Making a bootstrap see the offset charge of a Cooper-pair box with Josephson energy −cos φ + 0.5 cos 2φ + cos 4φ

An island has H = 4(n − g)² + V in units of e²/2C, with V = −cos φ + 0.5 cos 2φ + cos 4φ and offset charge g = 0.2. The phase has period 2π, and n = −i d/dφ counts Cooper pairs, with no cut-off. Bound the ground energy E₀.

Bounds, including those on the charging energy, ε and the shift, are rounded outwards (lower ones down, upper ones up). Gaps and percentages come from the printed numbers.

The charging energy is 4n² − 1.6n + 0.16. With u = exp(iφ), n − g has the same commutators as n, so squares alone can't prove more than the ground energy at g = 0. But charges are integers, which makes P = n(n − 1) nonnegative.

Subtracting
  1.1n(n − 1)
leaves the charging energy 2.9n² − 0.5n + 0.16, which is at least 0.1384 for all real n. Its offset can only raise the energy, so E₀ ≥ 0.1384 + min ε, where ε is the local energy of any exp F under 2.9n² + V. Take
  F = 0.29 cos φ − 0.05 cos 2φ − 0.02 cos 4φ
  ∂F = −0.29 sin φ + 0.1 sin 2φ + 0.08 sin 4φ
  ε = −0.145725 − 0.0749 cos φ + 0.018745 cos 2φ − 0.01682 cos 3φ + 0.0865 cos 4φ − 0.06728 cos 5φ + 0.0232 cos 6φ + 0.00928 cos 8φ
A sum of squares proves ε ≥ −0.25, so E₀ ≥ −0.1116. On the charge states −1, 0, 1, 2,
  H = [5.76, −0.5, 0.25, 0; −0.5, 0.16, −0.5, 0.25; 0.25, −0.5, 2.56, −0.5; 0, 0.25, −0.5, 12.96],
and the vector (0.08, 1, 0.19, −0.01) gives E₀ ≤ 0.025.

Level L imposes ⟨O†O⟩ ≥ 0 on products of up to L of V's exponentials, or up to L − 1 and one charge, and ⟨O†PO⟩ ≥ 0 on products of up to L − 1. The duals are checked exactly. The gap is the distance to the best upper bound, relative to the shift E₀(g) − E₀(0) ≈ 0.141.

L | free moments | lower bound without P | with P | gap | seconds
1 | 12 | −0.19 | −0.10 | 0.81 | 0.02
2 | 35 | −0.12703 | 0.01354 | 9.2×10⁻⁴ | 0.09
3 | 59 | −0.12699824 | 0.01366921 | 2.8×10⁻⁷ | 0.3

A trial state with |n| ≤ 30 gives E₀ ≤ 0.01366925. At g = 0, the last bound without P and a similar trial state put E₀(0) in [−0.12699824, −0.12699823], so the shift lies in [0.14066744, 0.14066749]. At level 2 the heaviest term with P is about 1.5 O†PO, with O ≈ 1 − 0.1u⁻¹, rounded to tenths and without any smaller terms.

kept at level 2 (selected cases) | lower bound | part of the full gain
no P | −0.1271 | 0%
only ⟨P⟩ ≥ 0 | −0.0264 | 71.6%
everything | 0.0135 | 100%

The last optimum without P has ⟨n⟩ = g and ⟨n(n − 1)⟩ = −0.13, which no integer charge allows.

As the offset varies:

g | E₀, from level 2 and a trial state
0.1 | [−0.091395, −0.091315]
0.3 | [0.17871, 0.17898]
0.4 | [0.37207, 0.37283]
0.5 | [0.4786, 0.4816]